Thermal correlation of the spin-½ anisotropic XY ferromagnet in a field on the chain at T = 8

The infinite chain has a site at each integer. Bonds join sites that differ by 1. Each site has Pauli matrices X, Y, Z, and H is the sum of −2 XᵢXⱼ − YᵢYⱼ over bonds and −2 Zᵢ over sites. Bound ⟨X₁X₂⟩, where spin 1 is on the site at 0 and spin 2 is on the site at 1, in any equilibrium state at temperature T = 8 that has all of H's symmetries.

Bounds are rounded outwards (lower ones down, upper ones up), unless marked "about". Gaps come from the printed numbers.

In equilibrium no local operator a can lower the free energy, which gives the energy–entropy balance ⟨a†[H,a]⟩/T ≥ ⟨a†a⟩ ln(⟨a†a⟩/⟨aa†⟩). The right side is convex, and so at least its tangent (1 + t)⟨a†a⟩ − c⟨aa†⟩ whenever c ≥ eᵗ.

Let spins 3 and 4 be those at positions −1 and 2. Then [H, X₁] = 2iZ₁Y₂ + 2iZ₁Y₃ − 4iY₁ and [H, Z₁] = 4iY₁X₂ + 4iY₁X₃ − 2iX₁Y₂ − 2iX₁Y₃, and so on. Symmetry, with complex conjugation, reduces the averages needed below to m₁ = ⟨X₁X₂⟩, m₂ = ⟨Y₁Y₂⟩, m₃ = ⟨Z₁Z₂⟩, m₄ = ⟨Z₁⟩, m₅ = ⟨Y₂Y₃⟩, m₆ = ⟨X₂X₃⟩, m₇ = ⟨Y₁Y₂Z₃⟩, m₈ = ⟨Z₁X₂X₃⟩, m₉ = ⟨X₁X₂Z₃⟩ and m₁₀ = ⟨Z₁Y₂Y₃⟩. Each inequality is scaled to whole numbers.

For a lower bound:
a = Z₂ − iX₁Y₂ + Z₁ has ⟨a†a⟩ = 3 − 2m₁ + 2m₂ + 2m₃, ⟨aa†⟩ = 3 + 2m₁ − 2m₂ + 2m₃ and ⟨a†[H,a]⟩ = −4 + 20m₁ + 4m₂ − 4m₃ + 8m₄ + 4m₅ − 8m₆, and with t = 1/8, c = 17/15 gives −57 + 842m₁ − 482m₂ − 58m₃ + 120m₄ + 60m₅ − 120m₆ ≥ 0.
a = −iY₂ + X₁Z₂ − iY₁Z₂ − iZ₁Y₂ has ⟨a†a⟩ = 4 + 4m₄, ⟨aa†⟩ = 4 + 4m₁ and ⟨a†[H,a]⟩ = 32m₁ + 12m₂ + 4m₃ + 4m₄ + 8m₆ + 4m₇ + 8m₈ + 16m₉, and with t = 1/8, c = 17/15 gives 1 + 256m₁ + 45m₂ + 15m₃ − 120m₄ + 30m₆ + 15m₇ + 30m₈ + 60m₉ ≥ 0.
a = X₂ − iY₂ + X₁Z₂ − iY₁ has ⟨a†a⟩ = 4 − 2m₁ + 2m₂ + 2m₃ + 2m₄, ⟨aa†⟩ = 4 + 2m₁ + 2m₂ − 2m₃ − 2m₄ and ⟨a†[H,a]⟩ = 24m₁ − 8m₃ + 12m₄ − 8m₆ − 8m₈, and with t = 1/4, c = 9/7 gives 2 + 113m₁ + m₂ − 85m₃ − 50m₄ − 14m₆ − 14m₈ ≥ 0.
a = Z₂ − iX₁Y₂ + Y₁Y₂ − Z₁Z₂ has ⟨a†a⟩ = 4 − 4m₄, ⟨aa†⟩ = 4 + 4m₁ and ⟨a†[H,a]⟩ = −16 + 32m₁ + 12m₂ − 4m₃ + 20m₄ + 8m₆ − 4m₇ − 8m₈ − 16m₉, and with t = −1/4, c = 11/14 gives −26 + 100m₁ + 21m₂ − 7m₃ + 77m₄ + 14m₆ − 7m₇ − 14m₈ − 28m₉ ≥ 0.
a = −iY₂ + X₁Z₂ + iY₁ − Z₁X₂ has ⟨a†a⟩ = 4 − 4m₁ − 4m₂ − 4m₃, ⟨aa†⟩ = 4 + 4m₁ − 4m₂ + 4m₃ and ⟨a†[H,a]⟩ = −16 + 32m₁ + 24m₂ + 16m₃ − 8m₅ − 16m₆, and with t = −1/4, c = 11/14 gives −13 + 71m₁ + 20m₂ + 57m₃ − 7m₅ − 14m₆ ≥ 0.
Added with weights 2, 9, 6, 15, 11, these make −626 + 6947m₁ − 18m₂ + 31m₃ + 15m₄ + 43m₅ + 2m₆ + 30m₇ − 24m₈ + 120m₉ ≥ 0. As no m exceeds 1 in size, m₁ ≥ 343/6947, about 0.049.

For an upper bound:
a = −Y₁Y₂ − Z₁Z₂ has ⟨a†a⟩ = 2 − 2m₁, ⟨aa†⟩ = 2 − 2m₁ and ⟨a†[H,a]⟩ = 16m₁ + 4m₂ + 8m₄ − 16m₆, and with t = 0, c = 1 gives 4m₁ + m₂ + 2m₄ − 4m₆ ≥ 0.
a = Z₂ − Y₁Y₂ + Z₁ − Z₁Z₂ has ⟨a†a⟩ = 4 − 2m₁ + 2m₃ − 4m₄, ⟨aa†⟩ = 4 − 2m₁ + 2m₃ − 4m₄ and ⟨a†[H,a]⟩ = 20m₁ + 12m₂ + 4m₄ − 16m₆ − 8m₇ + 8m₈ − 16m₉ + 4m₁₀, and with t = 0, c = 1 gives 5m₁ + 3m₂ + m₄ − 4m₆ − 2m₇ + 2m₈ − 4m₉ + m₁₀ ≥ 0.
a = X₂ + X₁Z₂ − iY₁Z₂ + iZ₁Y₂ has ⟨a†a⟩ = 4 − 2m₁ − 2m₂ − 2m₃ + 2m₄, ⟨aa†⟩ = 4 − 2m₁ + 2m₂ + 2m₃ − 2m₄ and ⟨a†[H,a]⟩ = 4 + 20m₁ + 8m₂ + 4m₃ + 8m₄ − 4m₅ − 16m₆ + 4m₇ − 8m₈ + 8m₉, and with t = 1/4, c = 9/7 gives 9 + 34m₁ + 85m₂ + 78m₃ − 57m₄ − 7m₅ − 28m₆ + 7m₇ − 14m₈ + 14m₉ ≥ 0.
a = Z₂ + iX₁Y₂ − iY₁X₂ − Z₁ has ⟨a†a⟩ = 4 + 4m₁ + 4m₂ − 4m₃, ⟨aa†⟩ = 4 − 4m₁ − 4m₂ − 4m₃ and ⟨a†[H,a]⟩ = 24 + 40m₁ + 32m₂ − 24m₃ + 8m₅ + 16m₆, and with t = 1, c = 11/4 gives 6 − 14m₁ − 15m₂ − 6m₃ + m₅ + 2m₆ ≥ 0.
a = Z₂ + iX₁Y₂ + iY₁X₂ + Z₁ has ⟨a†a⟩ = 4 + 4m₁ − 4m₂ + 4m₃, ⟨aa†⟩ = 4 − 4m₁ + 4m₂ + 4m₃ and ⟨a†[H,a]⟩ = 8 + 24m₁ + 8m₃ + 32m₄ − 8m₅ + 16m₆, and with t = 1, c = 11/4 gives 4 − 16m₁ + 19m₂ + 4m₃ + 4m₄ − m₅ + 2m₆ ≥ 0.
Added with weights 10, 7, 2, 40, 21, these make 342 − 753m₁ − 3m₄ + 5m₅ − 2m₆ − 14m₈ + 7m₁₀ ≥ 0. As no m exceeds 1 in size, m₁ ≤ 373/753, about 0.495.

Imposing this for every a on k connected sites, at 12 equally spaced t up to ±1.1, with stationarity and positive density matrices on k + 1 sites, is a semidefinite program. Gaps are relative to a 14-site cluster's uncertified 0.23.
k | shapes of k sites | unknown averages | m₁ ≥ | m₁ ≤ | gap | time
1 | 1 | 4 | −0.127 | 1.000 | 490% | 0.07 s
2 | 1 | 12 | 0.108 | 0.400 | 127% | 0.1 s
3 | 1 | 37 | 0.189 | 0.286 | 42% | 0.9 s
4 | 1 | 123 | 0.214 | 0.252 | 17% | 41 s

At k = 3, the range is [−0.834, 0.834] without the balance inequalities, [0.187, 0.587] with only the negative t, [0.147, 0.287] with only the positive t, and [0.187, 0.295] with four t up to ±0.9. Leaving out stationarity gives [0.177, 0.293]. At other temperatures, with the t spaced to suit, it is [0.059, 0.065] at T = 32, [0.112, 0.135] at T = 16, [0.255, 0.558] at T = 4 and [0.275, 0.780] at T = 2.